Replacing the long-range repulsion in heptafulvene by a short-range lower bound

The molecule is C₈H₈, with the SMILES C=C1C=CC=CC=C1. Its eight carbons, numbered in that order, have one π orbital each, and the eight bonds are 1–2–…–8 and 2–8. The Hamiltonian is H = −Σ tᵢⱼhᵢⱼ + U Σ nᵢ↑nᵢ↓ + Σ Vᵢⱼ(nᵢ − 1)(nⱼ − 1), where hᵢⱼ = Σσ (c†ᵢσ cⱼσ + h.c.) hops along a bond. The hopping tᵢⱼ is 2.2 eV on 2–3, 2–8, 4–5 and 6–7, and 2.6 eV on the other bonds, with U = 11.13 eV. The geometry is idealized as flat, with bonds of 1.4 Å, regular rings and radial bonds from the rings. The last sum has each pair of atoms once. At r Å apart, Vᵢⱼ is the Mataga–Nishimoto form U/(1 + Ur/14.4) rounded to 0.01 eV, which at the shortest distances gives 5.35 eV at 1.40 Å, 3.93 eV at 2.37 Å and 3.77 eV at 2.523 Å.

E₀ is the lowest energy of this finite Pariser–Parr–Pople model with eight π electrons. How much of the repulsion can a short-range model keep, while staying below it as an operator?

Bounds are rounded outwards (lower ones down, upper ones up), and the uniform repulsion W is rounded down. Errors come from the printed numbers.

Up to one-body terms the repulsion is ½Σᵢⱼ Vᵢⱼnᵢnⱼ, with Vᵢᵢ = U. Its rows for inequivalent atoms are:
atom 1: 11.13, 5.35, 3.93, 2.87, 2.48, 2.48, 2.87, 3.93
atom 2: 5.35, 11.13, 5.35, 3.77, 3.24, 3.24, 3.77, 5.35
atom 3: 3.93, 5.35, 11.13, 5.35, 3.77, 3.24, 3.24, 3.77
atom 4: 2.87, 3.77, 5.35, 11.13, 5.35, 3.77, 3.24, 3.24
atom 5: 2.48, 3.24, 3.77, 5.35, 11.13, 5.35, 3.77, 3.24

Put xᵢ = nᵢ − ρᵢ, with ρ = (1.01, 1.01, 0.99, 1, 1, 1, 1, 0.99) rounded from the symmetry-averaged density of H's numerical ground state and adjusted so that Σxᵢ = 0; all eigenvalues below are on such neutral vectors. If V − W is positive semidefinite on them, dropping ½x·(V − W)x can only lower the energy. This is Onsager's argument, and it leaves the repulsion W and a one-body potential. The simpler model's ground state, tried in the full H, also gives an upper bound. A uniform on-site W can be as large as V's least eigenvalue, 4.686 eV, whose charge pattern is (0.15, −0.63, 0.44, −0.29, 0.09, 0.09, −0.29, 0.44). With W = 4.68 eV, the dropped term's mean in H's numerical ground state is spread over V's eigenvectors as follows.

eigenvalue v | ⟨x²⟩ along it | ½(v − 4.68)⟨x²⟩
4.686 | 0.5124 | 0.002
4.749 | 0.5612 | 0.019
5.646 | 0.4058 | 0.196
5.996 | 0.4438 | 0.292
7.167 | 0.2175 | 0.270
10.285 | 0.1122 | 0.314
11.773 | 0.1136 | 0.403

A small semidefinite program then chooses, for each of three ranges, a W that is positive semidefinite on neutral vectors and makes that mean nearly least, and V − W ⪰ 0 is checked exactly after rounding. The table has one entry of each symmetry class where some W isn't 0.

atom or pair | V | W on-site | W up to one bond | W up to two bonds
1 | 11.13 | 7.47 | 7.31 | 8.27
2 | 11.13 | 3.83 | 4.99 | 7.25
3 | 11.13 | 5.38 | 6.36 | 7.87
4 | 11.13 | 4.41 | 7.46 | 7.88
5 | 11.13 | 4.78 | 6.03 | 7.67
1–2 | 5.35 | 0 | 0.40 | 2.02
2–3 | 5.35 | 0 | 0.37 | 1.89
3–4 | 5.35 | 0 | 1.47 | 2.11
4–5 | 5.35 | 0 | 1.23 | 2.16
5–6 | 5.35 | 0 | 0.54 | 1.90
1–3 | 3.93 | 0 | 0 | 1.12
2–4 | 3.77 | 0 | 0 | 0.28
3–5 | 3.77 | 0 | 0 | 0.53
3–8 | 3.77 | 0 | 0 | 0.52
4–6 | 3.77 | 0 | 0 | 0.58

Each interacting model's energy is certified by Cholesky factorization in every spin sector, in about 2.9 s. The best determinant found, which breaks spin symmetry with |n↑ − n↓| up to 0.51, gives −12.650 eV, which is 2.259 eV above the last row's upper bound. Errors are measured from that bound, as shares of this correlation energy.

W | largest eigenvalue of V − W | dropped term's mean in H's state | Σ⟨nᵢ↑nᵢ↓⟩ in the simpler model | E₀ ≥ | E₀ ≤ | lower bound's error
none (Hartree) | 11.77 | 7.034 | 2.01 | −24.503 | −12.236 | 425%
uniform on-site | 7.09 | 1.496 | 1.37 | −16.602 | −14.671 | 75%
on-site | 6.69 | 1.124 | 1.32 | −16.183 | −14.726 | 56%
up to one bond | 4.82 | 0.409 | 1.24 | −15.347 | −14.876 | 19%
up to two bonds | 1.12 | 0.067 | 1.19 | −14.979 | −14.908 | 3.1%
all of V | 0.00 | 0.000 | 1.18 | −14.910 | −14.909 | –

Cutting V off in the fluctuations x, while keeping the one-body potential, isn't safe. Taking U alone or U and the bonds' Vᵢⱼ as W leaves least eigenvalues of −6.44 and −7.57 eV in V − W, and gives energies of about −10.222 and −15.065 eV, the first of which is above E₀.